# A lower bound for every wave function made of electron pairs in fixed orbitals: one Si=N bond and two lone pairs of the molecule C[Si](=N)N with its N4–Si–N3–H8 dihedral at 0°

The molecule CH₆N₂Si (SMILES C[Si](=N)N, with its heavy atoms numbered from the left), with its N4–Si–N3–H8 dihedral at 0°. Bond lengths in Å: Si–N3 1.61. We keep 8 electrons in 6 localized RHF/cc-pVDZ orbitals, and freeze the other 32. Filled in the mean field: 1 = σ(Si–N3), 2 = sp(N3), 3 = p(N4), 4 = π(Si–N3). Empty: 5 = π*(Si–N3), 6 = σ*(Si–N3). Only h_pp and the Coulomb and exchange integrals are kept, as no others matter below.

H = Σ h_pq E_pq + ½ Σ (pq|rs) (E_pq E_rs − δ_qr E_ps), where E_pq = a†_p↑ a_q↑ + a†_p↓ a_q↓. It is defined by these rounded integrals, in units of 10 millihartree, with h_pq = h_qp and (pq|rs) = (qp|rs) = (rs|pq). Any others are zero.
h11 = −385, h22 = −344, h33 = −217, h44 = −316, h55 = −236, h66 = −264
(11|11) = 71, (11|22) = 50, (11|33) = 22, (11|44) = 52, (11|55) = 39, (11|66) = 55, (22|22) = 69, (22|33) = 17, (22|44) = 50, (22|55) = 34, (22|66) = 43, (33|33) = 59, (33|44) = 19, (33|55) = 28, (33|66) = 25, (44|44) = 51, (44|55) = 36, (44|66) = 44, (55|55) = 36, (55|66) = 37, (66|66) = 48
(12|12) = 4, (14|14) = 7, (15|15) = 2, (16|16) = 12, (24|24) = 5, (25|25) = 2, (26|26) = 3, (35|35) = 4, (45|45) = 9, (46|46) = 3, (56|56) = 3

Proved bounds are rounded outwards, the gaps between them come from the printed numbers, and a number after “at most” is rounded up. Means, estimates and other approximate numbers below are rounded one at a time, so a list of them can miss its exact total in the last digit, and one that shows as zero may just be small.

Let E be the lowest energy of 8 electrons among states in which each of these orbitals is either empty or doubly occupied (seniority zero). They include perfect pairing, the antisymmetrized geminal power and pair coupled cluster in these orbitals, so a lower bound on E limits the expectation value of H in any of those wave functions.

## Pairs as hard-core bosons

Let b_p = a_p↓ a_p↑ and N_p = b_p†b_p, which is 0 or 1. The b of different orbitals commute, and b_p b_p† = 1 − N_p. On these states
H = Σ_p (2 h_pp + (pp|pp)) N_p + Σ_{p<q} (4 (pp|qq) − 2 K_pq) N_p N_q + Σ_{p<q} K_pq (b_p†b_q + b_q†b_p),
with K_pq = (pq|pq). Count departures from the mean-field state Φ by x_i = 1 − N_i for its filled orbitals and x_a = N_a for its empty ones. Then the first two sums are
D = −1466 + 225 x1 + 169 x2 + 143 x3 + 121 x4 + 78 x5 + 152 x6 + 192 x1x2 + 88 x1x3 + 194 x1x4 − 152 x1x5 − 196 x1x6 + 68 x2x3 + 190 x2x4 − 132 x2x5 − 166 x2x6 + 76 x3x4 − 104 x3x5 − 100 x3x6 − 126 x4x5 − 170 x4x6 + 142 x5x6

## A trial state

Moving a pair from i to a raises D by some Δ. If that were the only excitation, it would have the amplitude −t, with t = K/(Δ/2 + √(Δ²/4 + K²)), and would lower the energy by K t. These are the main ones.

| i → a | K | Δ | t | K t |
| --- | --- | --- | --- | --- |
| 1 → 5 | 2 | 151 | 0.013 | 0.03 |
| 1 → 6 | 12 | 181 | 0.066 | 0.79 |
| 2 → 5 | 2 | 115 | 0.017 | 0.03 |
| 2 → 6 | 3 | 155 | 0.019 | 0.06 |
| 3 → 5 | 4 | 117 | 0.034 | 0.14 |
| 4 → 5 | 9 | 73 | 0.121 | 1.09 |
| 4 → 6 | 3 | 103 | 0.029 | 0.09 |

Tuning the amplitudes numerically for the lowest energy gives
ψ = exp(−0.01 b5†b1 − 0.06 b6†b1 − 0.01 b5†b2 − 0.02 b6†b2 − 0.03 b5†b3 − 0.12 b5†b4 − 0.02 b6†b4) Φ.
Summing exactly over its 14 configurations gives ⟨x⟩ ≈ (0.004, 0.000, 0.001, 0.015, 0.015, 0.004). D has the mean −1464.08 and the hops −4.03, both rounded up, so E ≤ −1468.11.

## A nearly linear bound on D

The squares will need a positive multiple of each x, so first get rid of most of D's products. They are large, but they are nearly those of the square of the total charge. With y_i = −x_i and y_a = x_a, the sum Σ y is zero, so we may subtract (Σ λ_p y_p)(Σ y). That takes λ_p + λ_q from the coefficient of each y_p y_q, and λ_p from that of x_p, as x² = x. If every y_p y_q had the same coefficient, taking each λ to be half of it would remove them all. In general we tune the λ numerically for the best final bound, together with the bounds on the products that remain. That tuning allows the square of any combination of the b, or of the b†, and not only the simpler squares in the next section. Tuning the λ, with general squares and nothing rounded, reaches a lower bound of about −1468.17 (computed, not proved). With
λ = (103, 83, −15, 77, 49, 93),
D = −1466 + 122 x1 + 86 x2 + 158 x3 + 44 x4 + 29 x5 + 59 x6 + 6 x1x2 + 14 x1x4 + 30 x2x4 + 10 x2x6 + 14 x3x4 − 70 x3x5 − 22 x3x6
Keep each positive product k_ia x_i x_a whose filled and empty orbitals are joined by a hop, and drop the other positive products. Bound each negative one by its own x, using x_p (1 − x_q) ≥ 0:
−70 x3x5 ≥ −70 x3, −22 x3x6 ≥ −22 x3
That leaves
D ≥ −1466 + 122 x1 + 86 x2 + 66 x3 + 44 x4 + 29 x5 + 59 x6 + 10 x2x6

## Squares that vanish to first order

To first order in its amplitudes, a state like ψ is annihilated by B_i = b_i† + Σ_a t_ia b_a† and by B_a = b_a + Σ_i t_ia b_i. Subtract Σ z_p B_p†B_p from H. Subtract the square of b_i†b_a + t_ia too, with the weight k_ia, which uses up a kept product and costs k_ia t_ia². That removes the hop between i and a exactly if t_ia = K_ia/(z_i + z_a + k_ia). The squares of the B also contain z_p x_p + r_p (1 − x_p), where r_p = Σ_q z_q t_pq², which we round up, and the r are what lowers the bound. A hop c between two filled or two empty orbitals becomes a square when |c| (x_p + x_q) is added, so that is taken from the x too. The z should be as large as all this allows. Subtracting μ Σ y trades the filled orbitals' coefficients against the empty ones'. The numerically tuned value μ = −3 leaves room for
z = (108.5, 74.2, 62.7, 29.8, 30, 59.8)
B1 = b1† + (2/138.5) b5† + (12/168.3) b6†
B2 = b2† + (2/104.2) b5† + (3/144) b6†
B3 = b3† + (4/92.7) b5†
B4 = b4† + (9/59.8) b5† + (3/89.6) b6†
B5 = b5 + (2/138.5) b1 + (2/104.2) b2 + (4/92.7) b3 + (9/59.8) b4
B6 = b6 + (12/168.3) b1 + (3/144) b2 + (3/89.6) b4

The squares' cross terms also change the hops between two filled or two empty orbitals, to c = K_pq − Σ_s z_s t_ps t_qs. The table below adds up their unrounded sizes for each orbital, and rounds up. The c are about
3.90 for 1–2, −0.02 for 1–3, 6.79 for 1–4, −0.02 for 2–3, 4.87 for 2–4, −0.19 for 3–4, 2.71 for 5–6

| orbital | coefficient of x, with μ | z | r | sizes of its leftover hops | what is left |
| --- | --- | --- | --- | --- | --- |
| 1 | 119 | 108.5 | 0.311 | 10.72 | 0.091 |
| 2 | 83 | 74.2 | 0.038 | 8.8 | 0.038 |
| 3 | 63 | 62.7 | 0.056 | 0.24 | 0.116 |
| 4 | 41 | 29.8 | 0.747 | 11.86 | 0.087 |
| 5 | 32 | 30 | 0.842 | 2.71 | 0.132 |
| 6 | 62 | 59.8 | 0.618 | 2.71 | 0.108 |

No leftover is negative. The terms k t² add up to at most 0.005. Hence E ≥ −1466 − 0.311 − 0.038 − 0.056 − 0.747 − 0.842 − 0.618 − 0.005 = −1468.617.

The lower bound is at most 0.51 below the upper bound. Evaluating each nonnegative part in ψ shows where that slack lies.

| part | slack |
| --- | --- |
| the squares for the filled orbitals | 0.07 |
| the squares for the empty orbitals | 0.06 |
| the squares for the leftover hops | 0.34 |
| the squares of the b_i†b_a + t | 0.00 |
| the products that were dropped or bounded | 0.02 |
| the leftover terms in x, and rounding | 0.01 |
| rounding of the total and of the rows above | 0.01 |

## Putting the other hops to work

A hop K between two filled or two empty orbitals was paid for by the plain square of b_p + b_q or its adjoint, which doesn't vanish on ψ. Use the square of B_p + B_q instead. It pays for part of the main hops as well, and should win back up to about K Σ_s (t_ps + t_qs)².

| hop | K | estimated gain |
| --- | --- | --- |
| 1–2 | 4 | 0.04 |
| 1–4 | 7 | 0.27 |
| 2–4 | 5 | 0.16 |
| 5–6 | 3 | 0.13 |

Do this for 1–2, 1–4, 2–4 and 5–6. So subtract Σ Z_pq B_p†B_q, where the matrix Z has z on its diagonal and these K off it, and is positive definite. The amplitudes must now solve Σ_j Z_ij t_ja + Σ_b t_ib Z_ba + k_ia t_ia = K_ia, and r_p = Σ t_pq Z_qs t_sp. With μ = −7, take
z = (115, 78.8, 58.8, 37.1, 36.4, 66.3)
B1 = b1† + 0.0061 b5† + 0.0649 b6†
B2 = b2† + 0.0115 b5† + 0.0168 b6†
B3 = b3† + 0.042 b5† − 0.001 b6†
B4 = b4† + 0.1203 b5† + 0.0203 b6†
B5 = b5 + 0.0061 b1 + 0.0115 b2 + 0.042 b3 + 0.1203 b4
B6 = b6 + 0.0649 b1 + 0.0168 b2 − 0.001 b3 + 0.0203 b4

The squares' cross terms also change the hops between two filled or two empty orbitals, to c = K_pq − Z_pq − Σ t_ps Z_su t_uq. The table below adds up their unrounded sizes for each orbital, and rounds up. The c are about
−0.08 for 1–2, −0.01 for 1–3, −0.14 for 1–4, −0.02 for 2–3, −0.08 for 2–4, −0.18 for 3–4, −0.22 for 5–6

| orbital | coefficient of x, with μ | z | r | sizes of its leftover hops | what is left |
| --- | --- | --- | --- | --- | --- |
| 1 | 115 | 115 | 0.283 | 0.23 | 0.053 |
| 2 | 79 | 78.8 | 0.025 | 0.18 | 0.045 |
| 3 | 59 | 58.8 | 0.065 | 0.22 | 0.045 |
| 4 | 37 | 37.1 | 0.569 | 0.41 | 0.059 |
| 5 | 36 | 36.4 | 0.681 | 0.22 | 0.061 |
| 6 | 66 | 66.3 | 0.553 | 0.22 | 0.033 |

No leftover is negative. Rounding the amplitudes leaves hops between filled and empty orbitals whose sizes add up to at most 0.026. The terms k t² add up to at most 0.003. Hence E ≥ −1466 − 0.283 − 0.025 − 0.065 − 0.569 − 0.681 − 0.553 − 0.026 − 0.003 = −1468.205.

The lower bound is at most 0.10 below the upper bound. Evaluating each nonnegative part in ψ shows where that slack lies.

| part | slack |
| --- | --- |
| the squares for the filled orbitals | 0.01 |
| the squares for the empty orbitals | 0.01 |
| the squares for the leftover hops | 0.01 |
| the squares of the b_i†b_a + t | 0.00 |
| the products that were dropped or bounded | 0.02 |
| the leftover terms in x, and rounding | 0.03 |
| rounding of the total and of the rows above | 0.02 |

## Testing a natural-orbital functional

Piris's functional PNOF7 prescribes the means of x_p x_q and b_p†b_q directly, without a wave function. Pair the orbitals as 1–6 and 4–5, and let φ_p = √(⟨x_p⟩(1 − ⟨x_p⟩)). The two orbitals of a pair are excited together, with ⟨b_i†b_a⟩ = −φ_i. Orbitals of different pairs are excited independently, and yet have ⟨b_p†b_q⟩ = −φ_p φ_q. With ⟨x⟩ = 0.006 and 0.018 for the pairs, which is near its minimum, and 0 for any other orbital, its energy is about −1468.15. That is above the proved bound, so this test doesn't rule these means out.

## Result

So, rounding outwards, −1468.21 ≤ E ≤ −1468.11 is proved for this Hamiltonian. The window is 0.10 wide (about 1.0 millihartree), against the 2.11 by which the upper bound lies below the mean-field determinant. Diagonalizing in floating point gives E ≈ −1468.13, which isn't part of the proof.

# The same method for one Si=N bond and two lone pairs of the molecule C[Si](=N)N with its N4–Si–N3–H8 dihedral at 55°

The molecule CH₆N₂Si (SMILES C[Si](=N)N, with its heavy atoms numbered from the left), turned about its Si–N3 bond so that the dihedral N4–Si–N3–H8 is 55° (from 0°). Bond lengths in Å: Si–N3 1.61. We keep 8 electrons in 6 localized RHF/cc-pVDZ orbitals, and freeze the other 32. Filled in the mean field: 1 = σ(Si–N3), 2 = sp(N3), 3 = p(N4), 4 = π(Si–N3). Empty: 5 = π*(Si–N3), 6 = σ*(Si–N3). Only h_pp and the Coulomb and exchange integrals are kept, as no others matter below.

H = Σ h_pq E_pq + ½ Σ (pq|rs) (E_pq E_rs − δ_qr E_ps), where E_pq = a†_p↑ a_q↑ + a†_p↓ a_q↓. It is defined by these rounded integrals, in units of 10 millihartree, with h_pq = h_qp and (pq|rs) = (qp|rs) = (rs|pq). Any others are zero.
h11 = −385, h22 = −343, h33 = −217, h44 = −321, h55 = −227, h66 = −265
(11|11) = 70, (11|22) = 50, (11|33) = 22, (11|44) = 52, (11|55) = 37, (11|66) = 55, (22|22) = 67, (22|33) = 17, (22|44) = 51, (22|55) = 32, (22|66) = 44, (33|33) = 58, (33|44) = 19, (33|55) = 30, (33|66) = 24, (44|44) = 53, (44|55) = 33, (44|66) = 44, (55|55) = 36, (55|66) = 35, (66|66) = 48
(12|12) = 4, (14|14) = 7, (15|15) = 2, (16|16) = 12, (24|24) = 5, (25|25) = 3, (26|26) = 3, (35|35) = 4, (45|45) = 4, (46|46) = 2, (56|56) = 3

Let E be the lowest energy of 8 electrons among states in which each of these orbitals is either empty or doubly occupied (seniority zero).

## Pairs as hard-core bosons

On these states
H = Σ_p (2 h_pp + (pp|pp)) N_p + Σ_{p<q} (4 (pp|qq) − 2 K_pq) N_p N_q + Σ_{p<q} K_pq (b_p†b_q + b_q†b_p),
with K_pq = (pq|pq). Count departures from the mean-field state Φ by x_i = 1 − N_i for its filled orbitals and x_a = N_a for its empty ones. Then the first two sums are
D = −1472 + 226 x1 + 165 x2 + 144 x3 + 125 x4 + 84 x5 + 152 x6 + 192 x1x2 + 88 x1x3 + 194 x1x4 − 144 x1x5 − 196 x1x6 + 68 x2x3 + 194 x2x4 − 122 x2x5 − 170 x2x6 + 76 x3x4 − 112 x3x5 − 96 x3x6 − 124 x4x5 − 172 x4x6 + 134 x5x6

## A trial state

| i → a | K | Δ | t | K t |
| --- | --- | --- | --- | --- |
| 1 → 5 | 2 | 166 | 0.012 | 0.02 |
| 1 → 6 | 12 | 182 | 0.066 | 0.79 |
| 2 → 5 | 3 | 127 | 0.024 | 0.07 |
| 2 → 6 | 3 | 147 | 0.020 | 0.06 |
| 3 → 5 | 4 | 116 | 0.034 | 0.14 |
| 4 → 5 | 4 | 85 | 0.047 | 0.19 |
| 4 → 6 | 2 | 105 | 0.019 | 0.04 |

Tuning the amplitudes numerically for the lowest energy gives
ψ = exp(−0.01 b5†b1 − 0.06 b6†b1 − 0.02 b5†b2 − 0.02 b6†b2 − 0.03 b5†b3 − 0.04 b5†b4 − 0.01 b6†b4) Φ.
Summing exactly over its 14 configurations gives ⟨x⟩ ≈ (0.004, 0.001, 0.001, 0.002, 0.003, 0.004). D has the mean −1470.97 and the hops −2.26, both rounded up, so E ≤ −1473.23.

## A nearly linear bound on D

With y_i = −x_i and y_a = x_a, the sum Σ y is zero, so we may subtract (Σ λ_p y_p)(Σ y). Tuning the λ, with general squares and nothing rounded, reaches a lower bound of about −1473.28 (computed, not proved). With
λ = (103, 81, −13, 83, 41, 93),
D = −1472 + 123 x1 + 84 x2 + 157 x3 + 42 x4 + 43 x5 + 59 x6 + 8 x1x2 − 2 x1x3 + 8 x1x4 + 30 x2x4 + 4 x2x6 + 6 x3x4 − 84 x3x5 − 16 x3x6 + 4 x4x6
Keep each positive product k_ia x_i x_a whose filled and empty orbitals are joined by a hop, and drop the other positive products. Bound each negative one by its own x, using x_p (1 − x_q) ≥ 0:
−2 x1x3 ≥ −2 x3, −84 x3x5 ≥ −84 x3, −16 x3x6 ≥ −16 x3
That leaves
D ≥ −1472 + 123 x1 + 84 x2 + 55 x3 + 42 x4 + 43 x5 + 59 x6 + 4 x2x6 + 4 x4x6

## Squares that vanish to first order

Subtract Σ z_p B_p†B_p from H. Subtract the square of b_i†b_a + t_ia too, with the weight k_ia, which uses up a kept product and costs k_ia t_ia². That removes the hop between i and a exactly if t_ia = K_ia/(z_i + z_a + k_ia). The numerically tuned value μ = 5 leaves room for
z = (117.4, 80.1, 59.8, 35.2, 35.4, 51.8)
B1 = b1† + (2/152.8) b5† + (12/169.2) b6†
B2 = b2† + (3/115.5) b5† + (3/135.9) b6†
B3 = b3† + (4/95.2) b5†
B4 = b4† + (4/70.6) b5† + (2/91) b6†
B5 = b5 + (2/152.8) b1 + (3/115.5) b2 + (4/95.2) b3 + (4/70.6) b4
B6 = b6 + (12/169.2) b1 + (3/135.9) b2 + (2/91) b4

The squares' cross terms also change the hops between two filled or two empty orbitals, to c = K_pq − Σ_s z_s t_ps t_qs. The table below adds up their unrounded sizes for each orbital, and rounds up. The c are about
3.91 for 1–2, −0.02 for 1–3, 6.89 for 1–4, −0.04 for 2–3, 4.92 for 2–4, −0.08 for 3–4, 2.80 for 5–6

| orbital | coefficient of x, with μ | z | r | sizes of its leftover hops | what is left |
| --- | --- | --- | --- | --- | --- |
| 1 | 128 | 117.4 | 0.267 | 10.82 | 0.047 |
| 2 | 89 | 80.1 | 0.05 | 8.87 | 0.08 |
| 3 | 60 | 59.8 | 0.063 | 0.15 | 0.113 |
| 4 | 47 | 35.2 | 0.139 | 11.91 | 0.029 |
| 5 | 38 | 35.4 | 0.293 | 2.81 | 0.083 |
| 6 | 54 | 51.8 | 0.647 | 2.81 | 0.037 |

No leftover is negative. The terms k t² add up to at most 0.004. Hence E ≥ −1472 − 0.267 − 0.05 − 0.063 − 0.139 − 0.293 − 0.647 − 0.004 = −1473.463.

The lower bound is at most 0.24 below the upper bound.

| part | slack |
| --- | --- |
| the squares for the filled orbitals | 0.04 |
| the squares for the empty orbitals | 0.03 |
| the squares for the leftover hops | 0.13 |
| the squares of the b_i†b_a + t | 0.00 |
| the products that were dropped or bounded | 0.02 |
| the leftover terms in x, and rounding | 0.00 |
| rounding of the total and of the rows above | 0.02 |

## Putting the other hops to work

A hop K between two filled or two empty orbitals was paid for by the plain square of b_p + b_q or its adjoint, which doesn't vanish on ψ. Use the square of B_p + B_q instead.

| hop | K | estimated gain |
| --- | --- | --- |
| 1–2 | 4 | 0.04 |
| 1–4 | 7 | 0.09 |
| 2–4 | 5 | 0.04 |
| 5–6 | 3 | 0.05 |

Do this for 1–2, 1–4, 2–4 and 5–6. So subtract Σ Z_pq B_p†B_q, where the matrix Z has z on its diagonal and these K off it, and is positive definite. The amplitudes must now solve Σ_j Z_ij t_ja + Σ_b t_ib Z_ba + k_ia t_ia = K_ia, and r_p = Σ t_pq Z_qs t_sp. With μ = 1, take
z = (124, 84.8, 55.9, 42.8, 42, 58.3)
B1 = b1† + 0.0085 b5† + 0.0648 b6†
B2 = b2† + 0.0212 b5† + 0.0178 b6†
B3 = b3† + 0.0409 b5† − 0.0011 b6†
B4 = b4† + 0.0448 b5† + 0.0126 b6†
B5 = b5 + 0.0085 b1 + 0.0212 b2 + 0.0409 b3 + 0.0448 b4
B6 = b6 + 0.0648 b1 + 0.0178 b2 − 0.0011 b3 + 0.0126 b4

The squares' cross terms also change the hops between two filled or two empty orbitals, to c = K_pq − Z_pq − Σ t_ps Z_su t_uq. The table below adds up their unrounded sizes for each orbital, and rounds up. The c are about
−0.08 for 1–2, −0.02 for 1–3, −0.07 for 1–4, −0.04 for 2–3, −0.06 for 2–4, −0.08 for 3–4, −0.15 for 5–6

| orbital | coefficient of x, with μ | z | r | sizes of its leftover hops | what is left |
| --- | --- | --- | --- | --- | --- |
| 1 | 124 | 124 | 0.252 | 0.18 | 0.072 |
| 2 | 85 | 84.8 | 0.04 | 0.18 | 0.06 |
| 3 | 56 | 55.9 | 0.071 | 0.14 | 0.031 |
| 4 | 43 | 42.8 | 0.097 | 0.21 | 0.087 |
| 5 | 42 | 42 | 0.243 | 0.16 | 0.083 |
| 6 | 58 | 58.3 | 0.578 | 0.16 | 0.118 |

No leftover is negative. Rounding the amplitudes leaves hops between filled and empty orbitals whose sizes add up to at most 0.018. The terms k t² add up to at most 0.002. Hence E ≥ −1472 − 0.252 − 0.04 − 0.071 − 0.097 − 0.243 − 0.578 − 0.018 − 0.002 = −1473.301.

The lower bound is at most 0.08 below the upper bound.

| part | slack |
| --- | --- |
| the squares for the filled orbitals | 0.01 |
| the squares for the empty orbitals | 0.01 |
| the squares for the leftover hops | 0.00 |
| the squares of the b_i†b_a + t | 0.00 |
| the products that were dropped or bounded | 0.02 |
| the leftover terms in x, and rounding | 0.02 |
| rounding of the total and of the rows above | 0.02 |

## Result

So, rounding outwards, −1473.31 ≤ E ≤ −1473.23 is proved for this Hamiltonian. The window is 0.08 wide (about 0.80 millihartree), against the 1.23 by which the upper bound lies below the mean-field determinant. Diagonalizing in floating point gives E ≈ −1473.25, which isn't part of the proof.

# The same method for 8 electrons in 6 orbitals of the molecule C[Si](=N)N with its N4–Si–N3–H8 dihedral at 85°

The molecule CH₆N₂Si (SMILES C[Si](=N)N, with its heavy atoms numbered from the left), turned about its Si–N3 bond so that the dihedral N4–Si–N3–H8 is 85° (from 0°). Bond lengths in Å: Si–N3 1.61. We keep 8 electrons in 6 localized RHF/cc-pVDZ orbitals, and freeze the other 32. Filled in the mean field: 1 = σ(Si–N3), 2 = sp(N3), 3 = p(N4), 4 = p(N3). Empty: 5 = π*(Si–N3), 6 = σ*(Si–N3). Only h_pp and the Coulomb and exchange integrals are kept, as no others matter below.

H = Σ h_pq E_pq + ½ Σ (pq|rs) (E_pq E_rs − δ_qr E_ps), where E_pq = a†_p↑ a_q↑ + a†_p↓ a_q↓. It is defined by these rounded integrals, in units of 10 millihartree, with h_pq = h_qp and (pq|rs) = (qp|rs) = (rs|pq). Any others are zero.
h11 = −383, h22 = −343, h33 = −217, h44 = −326, h55 = −226, h66 = −266
(11|11) = 70, (11|22) = 49, (11|33) = 22, (11|44) = 53, (11|55) = 36, (11|66) = 55, (22|22) = 65, (22|33) = 17, (22|44) = 52, (22|55) = 32, (22|66) = 43, (33|33) = 58, (33|44) = 18, (33|55) = 30, (33|66) = 25, (44|44) = 56, (44|55) = 31, (44|66) = 45, (55|55) = 35, (55|66) = 35, (66|66) = 48
(12|12) = 4, (14|14) = 6, (15|15) = 2, (16|16) = 12, (24|24) = 6, (25|25) = 6, (26|26) = 3, (35|35) = 5, (45|45) = 1, (46|46) = 2, (56|56) = 3

Let E be the lowest energy of 8 electrons among states in which each of these orbitals is either empty or doubly occupied (seniority zero).

## Pairs as hard-core bosons

On these states
H = Σ_p (2 h_pp + (pp|pp)) N_p + Σ_{p<q} (4 (pp|qq) − 2 K_pq) N_p N_q + Σ_{p<q} K_pq (b_p†b_q + b_q†b_p),
with K_pq = (pq|pq). Count departures from the mean-field state Φ by x_i = 1 − N_i for its filled orbitals and x_a = N_a for its empty ones. Then the first two sums are
D = −1477 + 220 x1 + 169 x2 + 148 x3 + 128 x4 + 71 x5 + 154 x6 + 188 x1x2 + 88 x1x3 + 200 x1x4 − 140 x1x5 − 196 x1x6 + 68 x2x3 + 196 x2x4 − 116 x2x5 − 166 x2x6 + 72 x3x4 − 110 x3x5 − 100 x3x6 − 122 x4x5 − 176 x4x6 + 134 x5x6

## A trial state

| i → a | K | Δ | t | K t |
| --- | --- | --- | --- | --- |
| 1 → 5 | 2 | 151 | 0.013 | 0.03 |
| 1 → 6 | 12 | 178 | 0.0671 | 0.81 |
| 2 → 5 | 6 | 124 | 0.048 | 0.29 |
| 2 → 6 | 3 | 157 | 0.019 | 0.06 |
| 3 → 5 | 5 | 109 | 0.046 | 0.23 |
| 4 → 5 | 1 | 77 | 0.013 | 0.01 |
| 4 → 6 | 2 | 106 | 0.019 | 0.04 |

Tuning the amplitudes numerically for the lowest energy gives
ψ = exp(−0.01 b5†b1 − 0.07 b6†b1 − 0.05 b5†b2 − 0.02 b6†b2 − 0.05 b5†b3 − 0.01 b5†b4 − 0.01 b6†b4) Φ.
Summing exactly over its 14 configurations gives ⟨x⟩ ≈ (0.005, 0.003, 0.002, 0.000, 0.005, 0.005). D has the mean −1475.45 and the hops −2.94, both rounded up, so E ≤ −1478.39.

## A nearly linear bound on D

With y_i = −x_i and y_a = x_a, the sum Σ y is zero, so we may subtract (Σ λ_p y_p)(Σ y). Tuning the λ, with general squares and nothing rounded, reaches a lower bound of about −1478.46 (computed, not proved). With
λ = (101, 77, −11, 83, 39, 95),
D = −1477 + 119 x1 + 92 x2 + 159 x3 + 45 x4 + 32 x5 + 59 x6 + 10 x1x2 − 2 x1x3 + 16 x1x4 + 2 x2x3 + 36 x2x4 + 6 x2x6 − 82 x3x5 − 16 x3x6 + 2 x4x6
Keep each positive product k_ia x_i x_a whose filled and empty orbitals are joined by a hop, and drop the other positive products. Bound each negative one by its own x, using x_p (1 − x_q) ≥ 0:
−2 x1x3 ≥ −2 x3, −82 x3x5 ≥ −82 x3, −16 x3x6 ≥ −16 x3
That leaves
D ≥ −1477 + 119 x1 + 92 x2 + 59 x3 + 45 x4 + 32 x5 + 59 x6 + 6 x2x6 + 2 x4x6

## Squares that vanish to first order

Subtract Σ z_p B_p†B_p from H. Subtract the square of b_i†b_a + t_ia too, with the weight k_ia, which uses up a kept product and costs k_ia t_ia². That removes the hop between i and a exactly if t_ia = K_ia/(z_i + z_a + k_ia). The numerically tuned value μ = −2 leaves room for
z = (107.4, 80.1, 56.9, 31.1, 31.6, 58.7)
B1 = b1† + (2/139) b5† + (12/166.1) b6†
B2 = b2† + (6/111.7) b5† + (3/144.8) b6†
B3 = b3† + (5/88.5) b5†
B4 = b4† + (1/62.7) b5† + (2/91.8) b6†
B5 = b5 + (2/139) b1 + (6/111.7) b2 + (5/88.5) b3 + (1/62.7) b4
B6 = b6 + (12/166.1) b1 + (3/144.8) b2 + (2/91.8) b4

The squares' cross terms also change the hops between two filled or two empty orbitals, to c = K_pq − Σ_s z_s t_ps t_qs. The table below adds up their unrounded sizes for each orbital, and rounds up. The c are about
3.89 for 1–2, −0.03 for 1–3, 5.90 for 1–4, −0.10 for 2–3, 5.95 for 2–4, −0.03 for 3–4, 2.79 for 5–6

| orbital | coefficient of x, with μ | z | r | sizes of its leftover hops | what is left |
| --- | --- | --- | --- | --- | --- |
| 1 | 117 | 107.4 | 0.313 | 9.82 | 0.093 |
| 2 | 90 | 80.1 | 0.117 | 9.94 | 0.077 |
| 3 | 57 | 56.9 | 0.101 | 0.16 | 0.041 |
| 4 | 43 | 31.1 | 0.036 | 11.88 | 0.056 |
| 5 | 34 | 31.6 | 0.443 | 2.79 | 0.053 |
| 6 | 61 | 58.7 | 0.61 | 2.79 | 0.12 |

No leftover is negative. The terms k t² add up to at most 0.004. Hence E ≥ −1477 − 0.313 − 0.117 − 0.101 − 0.036 − 0.443 − 0.61 − 0.004 = −1478.624.

The lower bound is at most 0.24 below the upper bound.

| part | slack |
| --- | --- |
| the squares for the filled orbitals | 0.01 |
| the squares for the empty orbitals | 0.01 |
| the squares for the leftover hops | 0.15 |
| the squares of the b_i†b_a + t | 0.00 |
| the products that were dropped or bounded | 0.04 |
| the leftover terms in x, and rounding | 0.00 |
| rounding of the total and of the rows above | 0.03 |

## Putting the other hops to work

A hop K between two filled or two empty orbitals was paid for by the plain square of b_p + b_q or its adjoint, which doesn't vanish on ψ. Use the square of B_p + B_q instead.

| hop | K | estimated gain |
| --- | --- | --- |
| 1–2 | 4 | 0.05 |
| 1–4 | 6 | 0.06 |
| 2–4 | 6 | 0.04 |
| 5–6 | 3 | 0.05 |

Do this for 1–2, 1–4, 2–4 and 5–6. So subtract Σ Z_pq B_p†B_q, where the matrix Z has z on its diagonal and these K off it, and is positive definite. The amplitudes must now solve Σ_j Z_ij t_ja + Σ_b t_ib Z_ba + k_ia t_ia = K_ia, and r_p = Σ t_pq Z_qs t_sp. With μ = −6, take
z = (113, 85.8, 52.9, 38.8, 38.1, 65.3)
B1 = b1† + 0.0104 b5† + 0.0663 b6†
B2 = b2† + 0.0473 b5† + 0.016 b6†
B3 = b3† + 0.055 b5† − 0.0014 b6†
B4 = b4† + 0.008 b5† + 0.014 b6†
B5 = b5 + 0.0104 b1 + 0.0473 b2 + 0.055 b3 + 0.008 b4
B6 = b6 + 0.0663 b1 + 0.016 b2 − 0.0014 b3 + 0.014 b4

The squares' cross terms also change the hops between two filled or two empty orbitals, to c = K_pq − Z_pq − Σ t_ps Z_su t_uq. The table below adds up their unrounded sizes for each orbital, and rounds up. The c are about
−0.10 for 1–2, −0.03 for 1–3, −0.07 for 1–4, −0.10 for 2–3, −0.03 for 2–4, −0.02 for 3–4, −0.17 for 5–6

| orbital | coefficient of x, with μ | z | r | sizes of its leftover hops | what is left |
| --- | --- | --- | --- | --- | --- |
| 1 | 113 | 113 | 0.296 | 0.2 | 0.096 |
| 2 | 86 | 85.8 | 0.107 | 0.23 | 0.077 |
| 3 | 53 | 52.9 | 0.115 | 0.15 | 0.065 |
| 4 | 39 | 38.8 | 0.016 | 0.12 | 0.096 |
| 5 | 38 | 38.1 | 0.377 | 0.17 | 0.107 |
| 6 | 65 | 65.3 | 0.549 | 0.17 | 0.079 |

No leftover is negative. Rounding the amplitudes leaves hops between filled and empty orbitals whose sizes add up to at most 0.023. The terms k t² add up to at most 0.002. Hence E ≥ −1477 − 0.296 − 0.107 − 0.115 − 0.016 − 0.377 − 0.549 − 0.023 − 0.002 = −1478.485.

The lower bound is at most 0.10 below the upper bound.

| part | slack |
| --- | --- |
| the squares for the filled orbitals | 0.01 |
| the squares for the empty orbitals | 0.01 |
| the squares for the leftover hops | 0.00 |
| the squares of the b_i†b_a + t | 0.00 |
| the products that were dropped or bounded | 0.04 |
| the leftover terms in x, and rounding | 0.03 |
| rounding of the total and of the rows above | 0.01 |

## Result

So, rounding outwards, −1478.49 ≤ E ≤ −1478.39 is proved for this Hamiltonian. The window is 0.10 wide (about 1.0 millihartree), against the 1.39 by which the upper bound lies below the mean-field determinant. Diagonalizing in floating point gives E ≈ −1478.41, which isn't part of the proof.